Five impenetrable particles of unequal masses

Point particles of masses 1, 1, 1, 2 and 2 keep that order in a hard box of length 1. H = −Σ(1/mᵢ)∂ᵢ², and ψ vanishes at every contact, so this is a billiard in a 5-simplex. Bound its ground energy E, in units of π².

Bounds are rounded outwards (lower ones down, upper ones up). Percentages come from the printed bounds.

Equal masses m are free fermions with E = 55/m, and adding mass lowers E, so 55/2 ≤ E ≤ 55.

Let s₀, …, s₅ be the gaps. Their product φ is positive, and its local energy Hφ/φ, whose minimum is a lower bound (Barta), is 2/(s₀s₁) + 2/(s₁s₂) + 2/(s₂s₃) + 1/(s₃s₄) + 1/(s₄s₅). Apply AM–GM with the weights (8, 5, 7, 4, 6)/30. The resulting monomial is least at s = (8, 13, 12, 11, 10, 6)/60, so π²E ≥ 8×30³/(5⁵·6⁶·7⁷·8²⁰·10¹⁰·11¹¹·12¹⁸·13¹³)^(1/30), or E ≥ 26.50.

Dropping the kinetic energy of every (k + 1)-th particle turns it into a wall that may stand anywhere. A block between walls costs e/length², and by Hölder the blocks together cost at least (Σ∛e)³. Unequal blocks are triangles and tetrahedra, certified by finite elements. Their e and all cube roots are rounded down.

k | frozen particles | blocks' masses and e | cost
1 | 1, 3, 5 | (1) 1; (2) 1/2 | (1 + 0.793)³ ≥ 5.764
1 | 2, 4 | (1) 1; (1) 1; (2) 1/2 | (1 + 1 + 0.793)³ ≥ 21.78
2 | 1, 4 | (1, 1) 5; (2) 1/2 | (1.709 + 0.793)³ ≥ 15.66
2 | 2, 5 | (1) 1; (1, 2) 3.643 | (1 + 1.538)³ ≥ 16.34
2 | 3 | (1, 1) 5; (2, 2) 5/2 | (1.709 + 1.357)³ ≥ 28.82
3 | 1, 5 | (1, 1, 2) 11.25 | (2.240)³ ≥ 11.23
3 | 2 | (1) 1; (1, 2, 2) 9.163 | (1 + 2.092)³ ≥ 29.56
3 | 3 | (1, 1) 5; (2, 2) 5/2 | (1.709 + 1.357)³ ≥ 28.82
3 | 4 | (1, 1, 1) 14; (2) 1/2 | (2.410 + 0.793)³ ≥ 32.86

Each particle moves in k of its k + 1 rows, so E ≥ 5.764 + 21.78 ≥ 27.54, E ≥ (15.66 + 16.34 + 28.82)/2 ≥ 30.41 and E ≥ (11.23 + 29.56 + 28.82 + 32.86)/3 ≥ 34.15. From above, try Πsᵃ, with a power a for each gap.

gap | adjacent Σ1/m | a | Σ(1/m)/(2a − 1) | mean s
s₀ | 1 | 5/4 | 2/3 | 3.5/22 = 0.159
s₁ | 1 + 1 = 2 | 3/2 | 1 | 4/22 = 0.182
s₂ | 1 + 1 = 2 | 3/2 | 1 | 4/22 = 0.182
s₃ | 1 + 1/2 = 3/2 | 3/2 | 3/4 | 4/22 = 0.182
s₄ | 1/2 + 1/2 = 1 | 5/4 | 2/3 | 3.5/22 = 0.159
s₅ | 1/2 | 1 | 1/2 | 3/22 = 0.136

With Σ(2a + 1) = 22 and the fourth column's sum, Dirichlet's integral gives π²E ≤ 21×20×(55/12)/4. A polynomial factor improves on it:

degree | terms | E ≤ | excess over 34.15 | time
0 | 1 | 48.77 | 43% | 4 ms
1 | 6 | 48.19 | 41% | 5 ms
2 | 21 | 44.88 | 31% | 5 ms
3 | 56 | 43.95 | 29% | 8 ms

So 34.15 ≤ E ≤ 43.95, where the lower bound is that of k = 3. The last trial state has the mean gaps (0.154, 0.195, 0.196, 0.179, 0.153, 0.123).